Casimir bounds for Fe₆ as an offset stack of two triangles

Sites 1, 3, 4, 6 are Fe²⁺ (s = 2); sites 2, 5 are Fe³⁺ (s = 5/2). H = Σ J Sᵢ·Sⱼ over 9 bonds (model values, cm⁻¹):
J = 10 on 1–2, 2–3, 3–4, 4–5, 5–6
J = 6 on 2–4, 3–5
J = 2 on 1–3, 4–6
Bound E₀, the lowest of its 22,500 energies, by splitting H into solvable pieces.

Bounds are rounded outwards (lower ones down, upper ones up). Gaps, the slack and its shares come from the printed numbers.

If H is a sum of pieces, E₀ is at least the sum of their lowest eigenvalues. S(A) sums the spins on the sites A, so S(A)² = Σ s(s+1) + 2Σ Sᵢ·Sⱼ. Two such spins of sizes a and b, coupled to c (written a ⊗ b → c), have S(A)·S(B) = [c(c+1) − a(a+1) − b(b+1)]/2. Images are under (1 6)(2 5)(3 4).

Minimizing each bond, E₀ ≥ −4×10×2×(5/2 + 1) − 2×2×2×(2 + 1) − 2×6×2×(5/2 + 1) − 10×2×(2 + 1) = −448. That would need S₃·S(1,2,4,5) = −2×6 − 2×7 = −26, below its minimum −20.

A star is a site with some of its neighbours. A linear program shares the couplings among stars:
  S₂·S(1,3,4) ≥ −(5/2)×(6 + 1) = −17.5; likewise S₅·S(3,4,6)
  5 S₃·S(2,4,5) ≥ −5×2×(7 + 1) = −80; likewise S₄·S(2,3,5)
  2 S₁·S(2,3) ≥ −2×2×(9/2 + 1) = −22; likewise S₆·S(4,5)
  4 S₂·S(1,3) ≥ −4×(5/2)×(4 + 1) = −50; likewise S₅·S(4,6)
  3 S₁·S₂ ≥ −3×2×(5/2 + 1) = −21; likewise S₅·S₆
Pairs in several pieces get their full J: 4 + 3 + 2 + 1 = 10 on 1–2; 5 + 4 + 1 = 10 on 2–3; 5 + 1 = 6 on 2–4; 2×5 = 10 on 3–4 (and pairs equivalent by symmetry). So E₀ ≥ −2×17.5 − 2×80 − 2×22 − 2×50 − 2×21 = −381. No weights do better: ⟨Sᵢ·Sⱼ⟩ = −7 on 1–2, 5–6; −4 on 1–3, 4–6; −5.5 on 2–3, 3–4, 4–5; −5 on 2–4, 3–5 obeys all such inequalities at this energy. But it makes S(1,2,3)² = 20.75 + 2×(−7 − 4 − 5.5) = −12.25, below its minimum 0.75.

Adding triangles:
  S₂·S(1,3,4) ≥ −(5/2)×(6 + 1) = −17.5; likewise S₅·S(3,4,6)
  S(1,2,3)² ≥ (1/2)×(3/2) = 0.75; likewise S(4,5,6)²
  2 S₂·S(1,3) ≥ −2×(5/2)×(4 + 1) = −25; likewise S₅·S(4,6)
  2.5 S(2,3,4)² ≥ 2.5×(1/2)×(3/2) = 1.875; likewise S(3,4,5)²
  5 S₁·S₂ ≥ −5×2×(5/2 + 1) = −35; likewise S₅·S₆
Pairs in several pieces get their full J: 5 + 2×2 + 1 = 10 on 1–2, 2–3; 5 + 1 = 6 on 2–4; 2×5 = 10 on 3–4 (and pairs equivalent by symmetry). Subtract the squares' s(s+1) terms, 7×8.75 + 14×6 = 145.25. So E₀ ≥ −2×17.5 + 2×0.75 − 2×25 + 2×1.875 − 2×35 − 145.25 = −295. Bicliques such as S(1,4)·S(2,3) gain nothing.

S(A)², S(B)² and S(A)·S(B) commute, so mixed pieces are solvable too, bonded or not:
  −0.8 S₁·S(3,4,5,6) + 0.3 S(3,4,5,6)² is least at 2 ⊗ 5/2 → 9/2: −0.8×5 + 0.3×8.75 = −1.375 [2 images]
  −2.7 S(1,6)·S(3,4) + 0.5 S(1,6)² + 1.8 S(3,4)² is least at 4 ⊗ 3 → 7: −2.7×12 + 0.5×20 + 1.8×12 = −0.8
  5.4 S₂·S(1,3,4) + 1.3 S(1,3,4)² is least at 5/2 ⊗ 5 → 5/2: 5.4×(−15) + 1.3×30 = −42 [2 images]
  0.8 S₂·S(1,3,6) + 0.15 S(1,3,6)² is least at 5/2 ⊗ 6 → 7/2: 0.8×(−17.5) + 0.15×42 = −7.7 [2 images]
  3.2 S₂·S(1,3) + S(1,3)² is least at 5/2 ⊗ 4 → 3/2: 3.2×(−12.5) + 20 = −20 [2 images]
Pairs in several pieces get their full J: 5.4 + 3.2 + 0.8 + 0.6 = 10 on 1–2, 2–3; 2.6 + 2 + 0.6 + 0.3 − 0.8 − 2.7 = 2 on 1–3; 2.6 + 0.6 + 0.3 − 0.8 − 2.7 = 0 on 1–4; 0.8 − 0.8 = 0 on 1–5; 1 + 2×0.3 − 2×0.8 = 0 on 1–6; 5.4 + 0.6 = 6 on 2–4; 3.6 + 2×2.6 + 2×0.6 = 10 on 3–4 (and pairs equivalent by symmetry). Subtract the squares' s(s+1) terms, 19.1×6 + 0.6×8.75 = 119.85. So E₀ ≥ −2×1.375 − 0.8 − 2×42 − 2×7.7 − 2×20 − 119.85 = −262.8.

Any state's mean energy bounds E₀ from above. A collinear state with 2, 5 down frustrates 1–3, 3–4, 4–6 and gives −4×50 − 2×30 + 2×8 + 40 = −204. In a coupled state Sᵢ acts as gᵢS(A) (projection theorem), with g = 1 at first. Joining A to B adds the energy K times the product S(A)·S(B), where K = Σ J gᵢgⱼ over the bonds between them:
  S₃ with S₄, 2 ⊗ 2 → 3: product (12 − 6 − 6)/2 = 0, K = 10, energy 0; g scales by 1/2 and 1/2.
  S₁ with S(3,4), 2 ⊗ 3 → 5: product (30 − 6 − 12)/2 = 6, K = 2×(1/2) = 1, energy 6; g scales by (6 + 6)/30 = 2/5 and 3/5.
  S(1,3,4) with S₂, 5 ⊗ 5/2 → 5/2: product (8.75 − 30 − 8.75)/2 = −15, K = 10×(2/5) + 10×(3/10) + 6×(3/10) = 8.8, energy −132; g scales by (30 − 15)/8.75 = 12/7 and −5/7.
  S(1,2,3,4) with S₆, 5/2 ⊗ 2 → 9/2: product (24.75 − 8.75 − 6)/2 = 5, K = 2×(18/35) = 36/35, energy 36/7; g scales by (8.75 + 5)/24.75 = 5/9 and 4/9.
  S(1,2,3,4,6) with S₅, 9/2 ⊗ 5/2 → 2: product (6 − 24.75 − 8.75)/2 = −13.75, K = 6×(2/7) + 10×(2/7) + 10×(4/9) = 568/63, energy −7810/63.
So E₀ ≤ 6 − 132 + 36/7 − 7810/63 = −15424/63, with S = 2.

method | certified E₀ | relative gap to −252.93
9 bonds | ≥ −448.00 | 77%
+ 32 stars | ≥ −381.00 | 51%
+ 4 triangles | ≥ −295.00 | 17%
+ 3 bicliques | ≥ −295.00 | 17%
9 pieces as above | ≥ −262.80 | 3.9%
best mixed pieces found (<0.1 s) | ≥ −262.67 | 3.9%
SDP, ⟨O†O⟩ ≥ 0 for O linear in the spins (9 moments, <0.1 s) | ≥ −296.32 | 17%
SDP, O quadratic (75 moments, <0.1 s) | ≥ −253.68 | 0.30%
collinear | ≤ −204.00 | 19%
coupled | ≤ −244.82 | 3.2%
diagonalization (blocks ≤ 365, 0.2 s) | −252.94 to −252.93 | 0

Uncertified ⟨Sᵢ·Sⱼ⟩, averaged over images, in the ground state (coupled state in brackets): −6.24 (−6.06) on 1–2, 3.06 (2.79) on 1–3, −5.09 (−4.21) on 2–3, −2.98 (−4.21) on 2–4, −0.28 (0.00) on 3–4. The last split's slack, −252.93 + 262.8 = 9.87, divides among its pieces by how far their means in that state (from unrounded correlations) exceed their minima:
piece | mean | minimum | share with images
3.2 S₂·S(1,3) + S(1,3)² | −18.12 | −20 | 38%
5.4 S₂·S(1,3,4) + 1.3 S(1,3,4)² | −40.34 | −42 | 34%
0.8 S₂·S(1,3,6) + 0.15 S(1,3,6)² | −6.92 | −7.7 | 16%
−2.7 S(1,6)·S(3,4) + 0.5 S(1,6)² + 1.8 S(3,4)² | 0.17 | −0.8 | 10%
−0.8 S₁·S(3,4,5,6) + 0.3 S(3,4,5,6)² | −1.25 | −1.375 | 3%
Rounding makes the shares total 101%.

Diagonalization finds S = 2 for the ground state. It puts other total spins, led by 1, above −248.27, so at least 4.66 cm⁻¹ higher.